Ground-state conditions on ⟨X⟩ for the mixed-field Ising antiferromagnet on the pendant-spin CdSO₄ net, J = (1, 1, 1), g = 0.8, h = 2

Spins 1/2 with Pauli matrices X, Y, Z sit on the infinite CdSO₄ net with one extra site hanging from every site. Its 3D cell has four sites (A1, A2, B1, B2), and A1(1,0,0) is A1 shifted by (1,0,0) cells. Each cell's six bonds form three symmetry classes:
class 1, J₁ = 1: A1–A1(1,0,0), A2–A2(0,1,0) (making chains)
class 2, J₂ = 1: A1–A2, A1–A2(0,0,1) (making chains)
class 3, J₃ = 1: A1–B2, A2–B1 (to the pendant sites, making dimers)
H = Σ J ZᵢZⱼ − h Σ Xᵢ − g Σ Zᵢ counts each bond once, with g = 0.8 and h = 2. Bound x(B), the mean of ⟨X⟩ over the B sites, from both sides, for every periodic state that has the least energy per site, e.

Bounds and ranges are rounded outwards (lower ends down, upper ends up). Widths and percentages come from the printed numbers.

Let z₁, z₂, z₃ be the means of ⟨ZZ⟩ over each class, x(A), x(B) those of ⟨X⟩ over each letter's sites and m(A), m(B) those of ⟨Z⟩ over each letter's sites. Then e = 0.5 z₁ + 0.5 z₂ + 0.5 z₃ − x(A) − x(B) − 0.4 m(A) − 0.4 m(B). A ground state is stationary, ⟨[H, O]⟩ = 0 for any local O. It is also stable, ⟨P†[H, P]⟩ ≥ 0, as no local operator P can lower its energy (Bratteli–Kishimoto–Robinson). Both conditions are linear in the state, so they survive averaging over symmetries.

Call B1 site 0 and its neighbour A2 site 1. Then
  [H, Z₀]/2i = 2Y₀
  [H, Y₀]/2i = 0.8 X₀ − 2Z₀ − X₀Z₁
For P = aZ₀ + ibY₀, stability reads a²(2x(B)) + 2ab(2) + b²(0.8 m(B) + 2x(B) − z₃) ≥ 0 for all real a and b. In particular a = ±b gives 4x(B) + 0.8 m(B) − z₃ + 4 ≥ 0 and 4x(B) + 0.8 m(B) − z₃ − 4 ≥ 0.
Stationarity of Y₀Z₁, with equivalent strings merged, is
  −x(B) + 0.8 ⟨X₀Z₁⟩ + 2⟨Y₀Y₁⟩ − 2z₃ = 0.

Any state bounds e from above. These repeat a unit along the given cell vectors, perhaps with commuting or disjoint gates on top, so that interval arithmetic can evaluate them on the infinite lattice.
optimized unit | repeated by | e ≤
eight unentangled spins | (1,1,0) (1,−1,0) (0,0,1) | −2.4057
eight spins with 12 commuting gates exp(−iθSᶻSᶻ), one a bond, in local axes | (1,1,0) (1,−1,0) (0,0,1) | −2.4163
one 16-site cluster | (1,1,0) (1,−1,1) (1,−1,−1) | −2.4146
one 16-site cluster joined by two 4-site gates | (1,1,0) (1,−1,1) (1,−1,−1) | −2.4163

The matrix ⟨P†Q⟩ over any list of operators is positive semidefinite in every state. A ground state averaged over symmetries keeps its energy, so entries can be equated under translations and 16 point operations, and many vanish or coincide by spin symmetries and time reversal. Optimizing over the remaining entries, or moments, is a semidefinite program, whose dual certificate is verified in interval arithmetic. Lists are centred on A1 and B1, with 1 included, and reach is the sum of an operator's sites' distances from the centre, in bonds. This positivity uses X, Y, Z to reach 2 (66+18); H's own bond strings to reach 5 (69+21); other Pauli strings on bonds to reach 1 (40+8). Stability uses X, Y, Z to reach 1 (18+6); bond strings to reach 1 (45+9). The equations come from those short products O of two listed operators whose commutator needs no new moment. Each row minimizes and maximizes x(B), and also e where no trial energy is assumed.
row | constraints | moments | equations | x(B) | width, of the possible 2 | e | seconds for x(B)
1 | positivity, and e at most the unentangled state's | 1142 | 0 | 0.794 to 0.955 | 8.1% | ≥ −2.4270 | 2
2 | positivity, and e at most the best trial state's | 1142 | 0 | 0.823 to 0.938 | 5.8% | ≥ −2.4270 | 3
3 | positivity and stationarity, with no trial state | 1142 | 67 | −0.977 to 0.933 | 96% | −2.4266 to 2.9306 | 2
4 | row 3, and stability for P on one site | 1142 | 67 | 0.875 to 0.928 | 2.7% | −2.4266 to −2.0955 | 3
5 | row 3, and stability for sums of one-site operators | 1142 | 67 | 0.883 to 0.925 | 2.1% | −2.4266 to −2.1877 | 3
6 | row 5, with bond strings in those sums | 1425 | 114 | 0.885 to 0.924 | 2.0% | −2.4256 to −2.2328 | 5
7 | row 6 without stationarity | 1425 | 0 | 0.885 to 0.924 | 2.0% | −2.4267 to −2.2257 | 4
8 | row 6, and e at most the best trial state's | 1425 | 114 | 0.885 to 0.893 | 0.40% | ≥ −2.4256 | 6
9 | row 8 with longer lists | 3019 | 449 | 0.885 to 0.893 | 0.40% | ≥ −2.4237 | 43

Row 9 takes X, Y, Z to reach 2 (66+18) for stability. The trial energy alone (row 2) leaves a window of 0.115, stability and stationarity alone (row 6) leave 0.039, and together (row 8) they leave 0.008. With no wavefunction at all, the conditions prove e ≤ −2.2328, which is weaker than even the unentangled state.

The rows' certificates aren't printed. Row 9 gives the best lower bound on e, and a trial state the best upper one. So −2.4237 ≤ e ≤ −2.4163, which is 0.0106 to 0.0180 below the unentangled state's −2.4057. Diagonalizing 16 sites with periods (1,1,0) (1,−1,1) (1,−1,−1) gives an uncertified −2.4207.
The result is 0.885 ≤ x(B) ≤ 0.893, from row 8. The unentangled state has 0.883, which is ruled out, and the best trial state has 0.886. Row 8 also bounds other symmetry-averaged means:
mean | proved range
z₁ | −0.762 to −0.690
z₂ | −0.762 to −0.690
z₃ | −0.319 to −0.299
ZZ on A1–A2(1,0,0) (2 steps apart) | 0.665 to 0.756
ZZ on A1–B1 (2 steps apart) | 0.268 to 0.301
ZZ on A1–A1(0,1,0) (3 steps apart) | −0.781 to −0.592

At other fields, row 6 needs no trial state to give:
h | x(B) | e | width of e's range, relative to its lower end
0.5 | 0.539 to 0.731 | −1.6156 to −0.8906 | 45%
1 | 0.719 to 0.821 | −1.8280 to −1.3266 | 27%
1.5 | 0.824 to 0.884 | −2.1002 to −1.7738 | 16%
2.5 | 0.924 to 0.947 | −2.8000 to −2.7009 | 3.5%
3 | 0.950 to 0.962 | −3.2195 to −3.1758 | 1.4%
4 | 0.976 to 0.978 | −4.1497 to −4.1411 | 0.21%